Jaynes–Cummings–Hubbard model on the ABB chain at filling 1

Each site of the infinite ABB chain (the pattern A, B, B repeats) holds any number of photons a, and one two-level atom with lowering operator σ, so that n = a†a + σ†σ counts excitations. An A site (1/3 of all) has 2 AB bonds, and a B site has 1 AB bond and 1 BB bond.
H = −Σ_AB K_ij − Σ_BB K_ij + Σ u_i, with K_ij = a_i†a_j + h.c. and u = (5/2)σ†σ − 5(a†σ + σ†a), to which B sites add −¼n.
Bound e, the lowest energy per site at mean density ⟨n⟩ = 1.

Bounds and percentage ranges are rounded outwards (lower ends down, upper ends up), and the tail's coefficients down. Gaps and other percentages come from the printed numbers.

Anderson's bound writes H as a sum of overlapping cluster Hamiltonians h, each at least its lowest level. A chemical potential handles the density: replacing u by v = u + 4.5n shifts e by 4.5. Each h conserves N = Σ n, so small N can be diagonalized (levels at or near the minimum are rounded down, to certified floors). For the tail of large N, h is bounded by a sum of one-site floors, since ±K_ij ≤ n_i + n_j, and a tangent to the lower polariton, 5/4 − √(25/16 + 25n), gives u ≥ −125/48 − (5/3)n before the shift on B.
An AB bond, from A to B, has h = −K₁₂ + ½v₁ + ½v₂. For N = 0…6 the lowest levels are 0, −0.432, −0.5895, −0.48, −0.216, 0.152, 0.596. For whole n the floor is (5/12)n − 125/96 ≥ 0.29n − 125/96 on A and (7/24)n − 125/96 ≥ 0.29n − 125/96 on B, so h ≥ 0.29N − 125/48, which is at least −0.5742 from N = 7 on.
A BB bond has h = −K₁₂ + ½(v₁ + v₂). For N = 0…6 the lowest levels are 0, −0.491, −0.7116, −0.664, −0.46, −0.153, 0.229. For whole n the floor is (7/24)n − 125/96 ≥ 0.29n − 125/96 on each end, so h ≥ 0.29N − 125/48, which is at least −0.5742 from N = 7 on.
So e ≥ −4.5 + 2/3 × (−0.5895) + 1/3 × (−0.7116) ≥ −5.131.

For the star of bonds around an A site, let h be 0.53u + 2.4n at the centre, plus the mean of 0.4u + 2.02n − 0.96K over its 2 AB neighbours. For N = 0…5 the lowest levels are 0, −0.205, −0.2922, −0.283, −0.186, −0.024, and none is below 0.186 from there to N = 15. For whole n the floor is (167/300)n − 265/192 ≥ 0.141n − 265/192 on the centre and (11/75)n − 25/48 ≥ 0.141n − 25/48 on each of 2 tips, so h ≥ 0.141N − 2.4219, which is at least −0.1659 from N = 16 on.
For the star of bonds around a B site, let h be 0.57u + 2.55n at the centre, plus 0.235u + 1.125n − 0.52K for its AB neighbour, plus 0.23u + 1.09n − 0.5K for its BB neighbour. For N = 0…6 the lowest levels are 0, −0.305, −0.453, −0.486, −0.416, −0.269, −0.067, and none is below 0.178 from there to N = 14. For whole n the floor is 0.4375n − 1.4844 ≥ 0.1485n − 1.4844 on the centre, (16/75)n − 235/384 ≥ 0.1485n − 235/384 on one tip and 0.14916n − 115/192 ≥ 0.1485n − 115/192 on one tip, so h ≥ 0.1485N − 2.6954, which is at least −0.4679 from N = 15 on.
The stars add up to H with u replaced by u + 4.65n, so e ≥ −4.65 + 1/3 × (−0.2922) + 2/3 × (−0.486) ≥ −5.072.

Trial states bound e from above. The best Gutzwiller product of one-site states that was found has probabilities P(0), P(1), … ≈ 0.317, 0.483, 0.168, 0.029, 0.003, <0.001, … with |⟨a⟩| = 0.82 and |⟨σ⟩| = 0.39 on A, and 0.257, 0.497, 0.201, 0.040, 0.005, <0.001, … with |⟨a⟩| = 0.88 and |⟨σ⟩| = 0.41 on B. From its unrounded amplitudes, on-site energy −3.491 and hopping −1.472 give e ≤ −4.963. Products of clusters of 2 sites, holding 1/2 of the AB bonds and 1/2 of the BB bonds, give −4.974. Matrix-product states of bond dimension 2, 4, 8 and 12 give −4.999, −5.005, −5.005 and −5.006.

In the table, a cluster's bonds first have equal weights within a class, each with its share of its ends. Then each u, n and bond gets its own weight. The chemical potential is optimized for every entry. Sectors up to the listed N (lower for a row's smaller clusters) are certified one by one, on symmetric states, which hold the lowest level by Perron–Frobenius. An asterisk means that the tail's floor is reached, so a higher N could do better. Gaps from the reweighted bounds to −5.006 are relative to T = 1.45, the size of the hopping energy in the matrix-product state.
clusters | sites | N ≤ | states in the largest sector | e ≥ (equal) | e ≥ (reweighted) | gap | seconds
bonds | 2, 2 | 18 | 72 | −5.131 | −5.129 | 8.5% | 0.3
stars | 3, 3 | 14 | 786 | −5.070 | −5.069 | 4.3% | 2
pairs of adjacent bonds of one class + BB bonds | 3, 2 | 17 | 596 | −5.088 | −5.088 | 5.7% | 1
4 consecutive sites | 4, 4 | 22 | 28512 | −5.047 | −5.044* | 2.6% | 19

For the 4 consecutive sites, leaving the weights of n, of u or of the bonds unoptimized gives −5.046, −5.046 or −5.046. With all weights free, also making equivalent sites agree on every P(n) up to n = 4 gives −5.042. Thus −5.042 ≤ e ≤ −5.006, and the Gutzwiller bound is too high by 2.9% to 5.5% of T.

With the hopping scaled by s, using reweighted stars:
s | e ≥ | Gutzwiller e ≤
1/4 | −4.153 | −4.074
1/2 | −4.395 | −4.286
3/4 | −4.715 | −4.607
5/4 | −5.441 | −5.340
3/2 | −5.825 | −5.729
2 | −6.622 | −6.536
As e is concave in s, the true hopping energy at s = 1 is at least (−6.622 + 5.006)/1 = −1.616 and at most (−5.006 + 4.395)/0.5 = −1.222.